The bottom of a frustrated band on an infinite decorated chain of four sites per cell

The operator cᵢ† puts a particle on site i. H is the sum of h over all shifts of the site numbers by multiples of 4. Enclose the lowest one-particle energy E₀ for
  (a) h = (−c₁†c₂ + c₁†c₃ − c₁†c₄ − c₂†c₅ − c₂†c₆ + c₂†c₇ + c₃†c₄ + c₃†c₇ + h.c.) − c₁†c₁ + c₂†c₂ + c₃†c₃ + c₄†c₄
  (b) h = (c₁†c₂ + c₁†c₃ + 2c₁†c₄ + c₂†c₅ + c₂†c₆ + 2c₂†c₇ + 2c₃†c₄ − c₃†c₇ + h.c.) + c₁†c₁ + c₂†c₂ + c₃†c₃
  (c) h = (−c₁†c₂ − 2c₁†c₃ + 2c₁†c₄ − c₂†c₅ + 2c₂†c₆ + 2c₂†c₇ + 2c₃†c₄ − c₃†c₇ + h.c.) + c₁†c₁ + 2c₂†c₂ + 2c₃†c₃
  (d) h = (2c₁†c₂ + 2c₁†c₃ − 2c₁†c₄ + 2c₂†c₅ − c₂†c₆ − 2c₂†c₇ − c₃†c₄ − c₃†c₇ + h.c.) − c₃†c₃

Bounds are rounded outwards (lower ones down, upper ones up). Percentages come from the rounded numbers as printed.

(a) For amplitudes that gain a phase z = exp(ik) per cell, H becomes
  [−1, −1 − z⁻¹, 1, −1]
  [−1 − z, 1 − z − z⁻¹, z, 0]
  [1, z⁻¹, 1 + z + z⁻¹, 1]
  [−1, 0, 1, 1]
Making every hopping negative can only lower E₀, as replacing ψ by |ψ| shows. The least ratio Hψ/ψ of any positive ψ is then a lower bound (Barta). With all hoppings negative and z = 1, (9, 8, 7, 4) goes to (−36, −33, −28, −12), so E₀ ≥ −33/8 ≥ −4.13.

With the true signs, and x = cos k in [−1, 1], the leading minors of H + 3.6 are
  2.6
  −7.2x + 9.96 ≥ 2.76, least at x = 1
  −14.4x² − 13.2x + 36.616 ≥ 9.016, least at x = 1
  −62.24x² − 51.52x + 127.1136 ≥ 13.3536, least at x = 1
The last is never negative and the others are positive, so by Sylvester's criterion E₀ ≥ −3.6. But det(H + 3.5) = −59x² − 49.5x + 107.3125 is −1.1875 at x = 1, so a level lies below −3.5.

Hence −3.6 ≤ E₀ ≤ −3.5, a gap of 2.5% of the upper bound's depth below the spectrum's mean (at 1/2). Numerically (uncertified) E₀ ≈ −3.5086, so the lower bound has 91% of the slack.

(b) Now H(z) is
  [1, 1 + z⁻¹, 1, 2]
  [1 + z, 1 + z + z⁻¹, 2z, 0]
  [1, 2z⁻¹, 1 − z − z⁻¹, 2]
  [2, 0, 2, 0]
With all hoppings negative and z = 1, (4, 5, 6, 4) goes to (−20, −25, −28, −20), so E₀ ≥ −5.

With the true signs, the leading minors of H + 3.3 are
  4.3
  6.6x + 16.49 ≥ 9.89, least at x = −1
  −13.2x² − 2.6x + 53.407 ≥ 37.607, least at x = 1
  −27.56x² − 34.98x + 70.7231 ≥ 8.1831, least at x = 1
So E₀ ≥ −3.3. But det(H + 3.2) = −24.96x² − 33.28x + 56.2816 is −1.9584 at x = 1, so a level lies below −3.2.

Hence −3.3 ≤ E₀ ≤ −3.2, a gap of 2.5% of the upper bound's depth below the spectrum's mean (at 3/4). Numerically E₀ ≈ −3.2205, so the lower bound has 80% of the slack.

(c) Now H(z) is
  [1, −1 − z⁻¹, −2, 2]
  [−1 − z, 2 + 2z + 2z⁻¹, 2z, 0]
  [−2, 2z⁻¹, 2 − z − z⁻¹, 2]
  [2, 0, 2, 0]
With all hoppings negative and z = 1, (7, 9, 8, 6) goes to (−39, −48, −44, −30), so E₀ ≥ −39/7 ≥ −5.58.

With the true signs, the leading minors of H + 3.8 are
  4.8
  17.2x + 25.84 ≥ 8.64, least at x = −1
  −34.4x² + 40.08x + 115.472 ≥ 40.992, least at x = −1
  −98.72x² − 10.896x + 140.0736 ≥ 30.4576, least at x = 1
So E₀ ≥ −3.8. But det(H + 3.7) = −92.32x² − 19.534x + 110.1811 is −1.6729 at x = 1, so a level lies below −3.7.

Hence −3.8 ≤ E₀ ≤ −3.7, a gap of 2.0% of the upper bound's depth below the spectrum's mean (at 5/4). Numerically E₀ ≈ −3.7054, so the lower bound has 95% of the slack.

(d) Now H(z) is
  [0, 2 + 2z⁻¹, 2, −2]
  [2 + 2z, −z − z⁻¹, −2z, 0]
  [2, −2z⁻¹, −1 − z − z⁻¹, −1]
  [−2, 0, −1, 0]
With all hoppings negative and z = 1, (7, 8, 7, 3) goes to (−52, −58, −54, −21), so E₀ ≥ −54/7 ≥ −7.72.

With the true signs, the leading minors of H + 7.2 are
  7.2
  −22.4x + 43.84 ≥ 21.44, least at x = 1
  44.8x² − 234.56x + 198.208 ≥ 8.448, least at x = 1
  306.56x² − 1559.232x + 1294.2976 ≥ 41.6256, least at x = 1
So E₀ ≥ −7.2. But det(H + 7.1) = 299.24x² − 1492.704x + 1193.0471 is −0.4169 at x = 1, so a level lies below −7.1.

Hence −7.2 ≤ E₀ ≤ −7.1, a gap of 1.5% of the upper bound's depth below the spectrum's mean (at −1/4). Numerically E₀ ≈ −7.1010, so the lower bound has 99% of the slack.